Density-matrix conditions for a seven-site cluster with eight bonds in the attractive Hubbard model

The seven sites have one orbital each, and the eight bonds are 1–2–3–4–5, 1–4, 2–4, 3–6 and 3–7. The Hamiltonian is H = −t Σ hᵢⱼ + U Σ nᵢ↑nᵢ↓, where hᵢⱼ = Σσ (c†ᵢσ cⱼσ + h.c.) hops along a bond. Here t = −1 and U = −6, so energies are in units of |t|.

We bound E₀, the lowest energy of this finite lattice model with four electrons and any spin, by minimizing ⟨H⟩ under conditions that every two-electron density matrix obeys. The dual solutions are verified in interval arithmetic.

Bounds are rounded outwards (lower ones down, upper ones up). Gaps, gains and their percentages come from the printed numbers.

The one-electron levels are −2.075, −1.371, −0.757, 0, 0.309, 1.062 and 2.832, so four free electrons close a shell below a gap of 0.614. The best determinant found gives E₀ ≤ −13.965 and a Lanczos vector of spin 0 over 441 determinants gives E₀ ≤ −14.637, a correlation energy of 0.672.

Averaged over spin rotations and the symmetry (6↔7), the one- and two-electron density matrices have 437 distinct entries, which fix ⟨H⟩ and are tied by ⟨Σnᵢ⟩ = 4 and ⟨c†c(Σnᵢ − 4)⟩ = 0. Condition D asks for ⟨A†A⟩ ≥ 0 for every combination A of products cc, which gives blocks of 28 singlet and 21 triplet pairs. Alone, it lets all 6 electron pairs take the ground state of two electrons with the one-body terms divided by 3. That energy is at least −6.2080 for a singlet and −1.1485 for a triplet, so E₀ ≥ 6×(−6.2080) = −37.2480.

Q does the same for c†c†, and G for c†c less a constant, with 49 charge and 49 spin operators. T1 and T2 ask for ⟨A†A + AA†⟩ ≥ 0 with A made of ccc or of c†cc, in which three-electron terms cancel; T2 has 343 spin-½ and 147 spin-3/2 operators. Symmetry splits the blocks further.

conditions | largest block | seconds | E₀ ≥ | gap/correlation energy
DQ | 22 | 0.2 | −37.104 | 3343%
DG | 37 | 0.3 | −14.757 | 18%
DQG | 37 | 0.3 | −14.757 | 18%
DQG + T1 | 76 | 0.6 | −14.748 | 17%
DQG + T2 terms within a bond | 48 | 0.3 | −14.750 | 17%
DQG + T2 terms on any two sites | 99 | 0.7 | −14.682 | 6.7%
DQG + T1 + T2 | 234 | 5.0 | −14.650 | 1.9%

The optima found violate the missing conditions by these lowest eigenvalues, for A with a unit vector of coefficients over distinct products of spin orbitals.

optimum | Q (singlet, triplet) | G (charge, spin) | T1 (spin ½, 3/2) | T2 (spin ½, 3/2)
D | −0.54, −0.54 | −1.5, −1.8 | −0.82, −0.82 | −1.8, −1.8
DQ | imposed | −0.97, −1.1 | −0.38, −0.37 | −1.1, −1.1
DG | −0.0026, ≥ 0 | imposed | −0.025, ≥ 0 | −0.046, −0.029
DQG | imposed | imposed | −0.025, ≥ 0 | −0.045, −0.027
DQG + T1 | imposed | imposed | imposed | −0.031, −0.020

A most violated T2 operator at the DQG optimum has 4%, 55% and 41% of its weight on one, two and three sites. Of the 0.107 that T1 and T2 gain together, T1 alone brings 8% and T2 within bonds 7%. Taking one block out of DQG lowers its unrounded bound by 22.042 for G's spin block, 0.067 for D's singlets, 0.006 for G's charge block and 0.001 for D's triplets, and by under 0.001 for Q's singlets or Q's triplets. Some of the uncertified optimal moments compare with the symmetry-averaged trial state's as follows.

moment | DQ | DQG | all five | trial state
⟨n₁⟩ | 0.670 | 0.252 | 0.246 | 0.235
⟨n₂⟩ | 0.761 | 0.943 | 0.933 | 0.938
⟨n₃⟩ | 0.896 | 1.075 | 1.085 | 1.097
⟨n₄⟩ | 0.813 | 1.266 | 1.310 | 1.325
⟨n₅⟩ | 0.272 | 0.189 | 0.176 | 0.170
⟨n₁↑n₁↓⟩ | 0.986 | 0.098 | 0.093 | 0.088
⟨n₂↑n₂↓⟩ | 1.114 | 0.407 | 0.399 | 0.400
⟨n₃↑n₃↓⟩ | 1.306 | 0.455 | 0.456 | 0.462
⟨n₄↑n₄↓⟩ | 1.183 | 0.556 | 0.573 | 0.580
⟨n₅↑n₅↓⟩ | 0.400 | 0.068 | 0.061 | 0.058
⟨h₁₂⟩ | −0.256 | −0.346 | −0.342 | −0.336
⟨h₁₄⟩ | −0.257 | −0.472 | −0.481 | −0.478
⟨h₂₃⟩ | −0.275 | −0.801 | −0.816 | −0.826
⟨h₂₄⟩ | −0.236 | −0.697 | −0.701 | −0.704
⟨h₃₄⟩ | −0.291 | −0.669 | −0.622 | −0.620
⟨S₁·S₂⟩ | −0.014 | −0.016 | −0.016 | −0.016
⟨S₁·S₄⟩ | −0.014 | −0.020 | −0.021 | −0.021
⟨S₂·S₃⟩ | −0.014 | −0.039 | −0.043 | −0.043
⟨S₂·S₄⟩ | −0.012 | −0.032 | −0.034 | −0.035
natural occupation 1 | 1.086 | 1.702 | 1.702 | 1.711
natural occupation 2 | 0.914 | 1.505 | 1.527 | 1.540
natural occupation 3 | 0.747 | 0.446 | 0.461 | 0.461
natural occupation 4 | 0.458 | 0.115 | 0.109 | 0.104

As U varies, the first three rungs give these lower bounds.

U | best determinant | trial spin | E₀ ≤ | DQ | DG | DQG | last gap/correlation energy
−4 | −10.860 | 0 | −11.492 | −25.500 | −11.567 | −11.566 | 12%
1 | −6.1403 | 0 | −6.2112 | −6.295 | −6.2182 | −6.2156 | 6.2%
2 | −5.451 | 0 | −5.713 | −5.951 | −5.754 | −5.738 | 9.5%
4 | −4.670 | 1 | −5.109 | −5.643 | −5.308 | −5.258 | 34%
8 | −4.202 | 1 | −4.723 | −5.453 | −4.990 | −4.934 | 40%
16 | −4.202 | 1 | −4.477 | −5.344 | −4.801 | −4.747 | 98%